Anharmonic zero-point energy of phosgene

In dimensionless normal coordinates q ∈ ℝ⁶, without rotational and Coriolis terms, model phosgene (SMILES O=C(Cl)Cl) by H = Σωᵢ(pᵢ² + qᵢ²)/2 + V₃ + V₄ + 0.3Σqᵢ⁶, with pᵢ = −i∂ᵢ. In cm⁻¹, ω₁ = 1868 (C–O stretch), ω₂ = 818 (C–Cl stretch), ω₃ = 591 (bend), ω₄ = 559 (C–Cl stretch), ω₅ = 437 (mixed) and ω₆ = 298 (bend), and

V₃ = −113q₁³ + 93q₁q₂² + 46q₁q₂q₅ + 91q₁q₃² + 28q₁q₅² − 72q₂²q₄ − 11q₂²q₆ + 67q₂q₄q₅ − 16q₄³ − 13q₄²q₆ − 29q₄q₅² − 5.1q₆³,
V₄ = 8.8(q₁⁴ + q₂²q₄²) − 14q₁²q₂² − 24q₁²q₂q₅ − 25q₁²q₃² + 0.37q₁²q₄² − 7.3q₁²q₅² − 0.14q₁²q₆² + 2q₂⁴ + 0.11q₂²q₃² + 6q₂²q₅² − 1.9(q₂²q₆² + q₃²q₄²) − 7.5q₂q₄²q₅ + 2.4q₃⁴ + 0.6q₃²q₅² + 0.38q₄⁴ + 2.2q₄²q₅² + 0.35q₅⁴ − 0.25q₅²q₆² + 0.18q₆⁴.

These are the leading terms, rounded, of a fit to B3LYP/def2-TZVPP gradients, and the sextic wall is added by hand. Bound the lowest eigenvalue E. All claims are about this model, not about experiment.

Bounds, including any figure marked "at least", are rounded outwards (lower ones down, upper ones up), and the threshold for t is rounded up. Widths and percentages come from the printed numbers.

The wall is needed. Without it, the potential along q = t(1, 0, 1, 0, 0, 0) is 1229.5t² − 22t³ − 13.8t⁴, negative beyond t = 8.68, so a wave packet moved out there has arbitrarily low energy.

The harmonic ground state has energy 2285.5, plus ¾(8.8 + 2 + 2.4 + 0.38 + 0.35 + 0.18) + ¼(−14 − 25 + 0.37 − 7.3 − 0.14 + 0.11 + 8.8 + 6 − 3.8 + 0.6 + 2.2 − 0.25) = 2.48 from V₄ and 3.375 from the wall. So E ≤ 2291.355. At second order, V₃'s mean slopes lower this by 63.5²/3736 + 74.5²/1118 + 19.65²/596 = 6.69, and its three-quantum states by 4.39 (1.71 from q₁³). The result, 2280.28, is no bound.

For polynomials Wᵢ(q), ‖(∂ᵢ + Wᵢ)ψ‖² ≥ 0 says that pᵢ² ≥ ∂ᵢWᵢ − Wᵢ². So E ≥ L if the potential plus Σωᵢ(∂ᵢWᵢ − Wᵢ²)/2 − L is a sum of squares. A semidefinite program finds W and Gram matrices of sizes 36, 26, 14 and 8, which are then made exact and checked. The slack is the distance from L to the best upper bound, 2280.49, relative to the 10.9 by which the harmonic state lies above that.

terms in Wᵢ | coefficients | L | slack | time
linear | 17 | 1533.6 | 6850% | 600 ms
linear, and qᵢ², qᵢ³ | 26 | 2077.4 | 1860% | 600 ms
any quadratic (without qᵢ³) | 62 | 1988.3 | 2680% | 600 ms
cubic in qᵢ and one other mode | 102 | 2250.0 | 280% | 600 ms
any cubic | 174 | 2278.5 | 18% | 1.2 s

Ritz's method gives E ≤ 2284.75 with up to 2 quanta (28 states), 2280.51 with up to 4 quanta (210 states) and 2280.49 with up to 6 quanta (924 states). Up to 10 quanta change none of these digits.

The last certificate's largest terms are

W₁ ≈ 0.996q₁ − 0.06q₁² − 0.036 + 0.028q₃²
W₂ ≈ q₂ − 0.064q₂q₄ + 0.058q₁q₂ + 0.041q₄q₅
W₃ ≈ 0.997q₃ + 0.066q₁q₃ − 0.02q₁²q₃ + 0.004q₃³
W₄ ≈ 1.001q₄ − 0.087 − 0.033q₂² + 0.031q₂q₅
W₅ ≈ 1.001q₅ − 0.037q₄q₅ + 0.033q₂q₄ + 0.02q₂
W₆ ≈ 1.002q₆ − 0.045 − 0.017q₆² − 0.011q₄²

To first order, −113q₁³ calls for 3·(−113)/5604 = −0.060 as the coefficient of q₁² in W₁; the optimum has −0.060. The dual program is a relaxation: it minimizes the energy over moments of q that obey just these inequalities. The next table gives the fall in L when one Wᵢ alone is kept linear, and uncertified moments for linear W / cubic W / the best Ritz state.

mode | loss | ⟨q⟩ | ⟨q²⟩ | ⟨q⁴⟩
1 (1868) | 180 | −0.095 / 0.034 / 0.033 | 0.776 / 0.508 / 0.507 | 21.24 / 0.76 / 0.78
2 (818) | 8.6 | 0 | 1.032 / 0.505 / 0.503 | 23.71 / 0.76 / 0.76
3 (591) | 1.0 | 0 | 0.843 / 0.504 / 0.503 | 25.36 / 0.78 / 0.75
4 (559) | 11 | 0.090 / 0.131 / 0.130 | 0.596 / 0.520 / 0.518 | 4.25 / 0.80 / 0.81
5 (437) | 0.57 | 0 | 1.001 / 0.502 / 0.500 | 15.90 / 0.75 / 0.75
6 (298) | 2.6 | 0.078 / 0.067 / 0.066 | 0.549 / 0.504 / 0.502 | 2.55 / 0.76 / 0.75

Of the first row's slack, the second row (one-mode terms) removes 73%, and the fourth (those and pairs of modes) 96%. For this model of phosgene, 2278.5 ≤ E ≤ 2280.49, a width of 0.087% of E. The harmonic value 2285.5 is too high by at least 5.0, and the second-order one is not excluded. With the wall raised from 0.3, the same methods give [2282.8, 2287.3] (width 4.5) at 0.9 and [2296, 2309] (width 13) at 3.

Gaps and ratios use the printed bounds unless stated. Intermediate decimals and uncertified values are each rounded from full precision, but the second-order result uses the printed terms. The final lower bound is the row 'any cubic', and needs its whole certificate, not just the terms printed.